O(6) quantum rotors on the face-centred cubic lattice

Each site of the infinite face-centred cubic lattice has a unit vector n with 6 components, whose squared angular momentum L² has levels l(l + 4). A site has 12 neighbours.
H = ½ Σ L_i² − 10 Σ_⟨ij⟩ n_i·n_j.
Bound the ground-state energy per site, e.

Bounds are rounded outwards (lower ones down, upper ones up). Gaps come from the printed bounds.

Write the coupling as −60n·γn, where the matrix γ has 1/12 on bonds. Then −1 ≤ γ ≤ 1, and dropping L² gives e ≥ −60. Next give each bond the share |γ_ij| of its ends' kinetic energy. Its ground state is rotation invariant, and there it is |γ_ij| times the pendulum L² − 120 cos θ, with cos θ = n_i·n_j, which is tridiagonal on the zonal harmonics C_l, since cos θ C_l = ((l + 4)C_(l+1) + l C_(l−1))/(2l + 4). Its off-diagonal entries are negative, so putting any positive numbers in place of the C_l bounds it by the least ratio of a row's value to its C_l. Successive ratios C_l/C_(l−1) = 0.708, 0.621, 0.545, 0.479, 0.423, 0.375, 0.335, 0.311, 0.374, 1, 1, … give at least −85.37. The shares add up to ½ per site, so e ≥ −42.685.

Completing a square gives L_i² ≥ div F_i − F_i² for any tangent field F_i. For a matrix B = b(γ), let F_i be the part of (Bn)_i tangent to the sphere, and s = n_i·(Bn)_i. Then L_i² ≥ 5(B_ii − s) + s² − (Bn)_i², and s² − 5s ≥ −25/4. What is left of H is a quadratic form in unit vectors, which its extreme eigenvalue bounds, so
e ≥ (5/2) tr b − 25/8 − ½ max(b² + 120γ),
with the trace taken per site and the maximum over −1 ≤ γ ≤ 1. Closed walks give tr γ² = 12/12² = 1/12, tr γ³ = 48/12³ = 1/36, tr γ⁴ = 540/12⁴, tr γ⁵ = 4320/12⁵ and tr γ⁶ = 42240/12⁶, while tr γ = 0.
b = 8.45 − 7.1γ has tr b = 8.45 and b² + 120γ = 71.4025 + 0.01γ + 50.41γ² ≤ 121.823, so e ≥ −42.912.
b = 10.93 − 6.05γ − 4.66γ² has tr b ≈ 10.54167 and b² + 120γ = 119.4649 − 12.253γ − 65.2651γ² + 56.386γ³ + 21.7156γ⁴ ≤ 120.049, so e ≥ −36.796.
b = 10.95 − 5.59γ − 3.13γ² − 2.08γ³ has tr b ≈ 10.63139 and b² + 120γ = 119.9025 − 2.421γ − 37.2989γ² − 10.5586γ³ + 33.0513γ⁴ + 13.0208γ⁵ + 4.3264γ⁶ ≤ 120.023, so e ≥ −36.559.
The spherical model's b = √(120 − 120γ) has tr b ≥ 10.7935 by Gauss quadrature, so e ≥ −36.142, which is the spin-wave energy less 25/8.

From above, independent rotors with |ψ|² = exp(κ cos θ) have ⟨cos θ⟩ = m(κ) = I₃(κ)/I₂(κ) and energy (5/8)κm − 60m². At κ = 20, m = 0.87993 and e ≤ −35.457.

The table collects the lower bounds, by the degree of b. Gaps to −35.457 are relative to the best trial state's zero-point energy, −35.457 + 60 = 24.543.
method | e ≥ | gap | seconds
single bonds | −42.685 | 29% | –
degree 1 | −42.912 | 30% | 0.004
degree 2 | −36.796 | 5.5% | 0.01
degree 3 | −36.559 | 4.5% | 0.01
degree 5 | −36.227 | 3.1% | 0.03
degree 8 | −36.156 | 2.8% | 0.1
square root | −36.142 | 2.8% | 0.1
So −36.142 ≤ e ≤ −35.457. Second-order perturbation theory gives −(6 × 100)/30 ≈ −20.000, above a trial state. Spin waves give −60 + 5/2 × 10.794 ≈ −33.02, above a trial state.

With the coupling scaled, and the better lower bound's gap relative to the size of the upper bound:
factor | e ≥ (bonds) | e ≥ (square root) | e ≤ | state | gap
1/8 | −2.63 | −1.09 | −0.76 | product | 43%
1/4 | −7.32 | −4.64 | −4.19 | product | 11%
1/2 | −18.33 | −14.05 | −13.49 | product | 4.2%
2 | −94.74 | −84.97 | −84.10 | product | 1.0%
4 | −203.46 | −189.16 | −188.04 | product | 0.60%
16 | −885.60 | −855.19 | −853.26 | product | 0.23%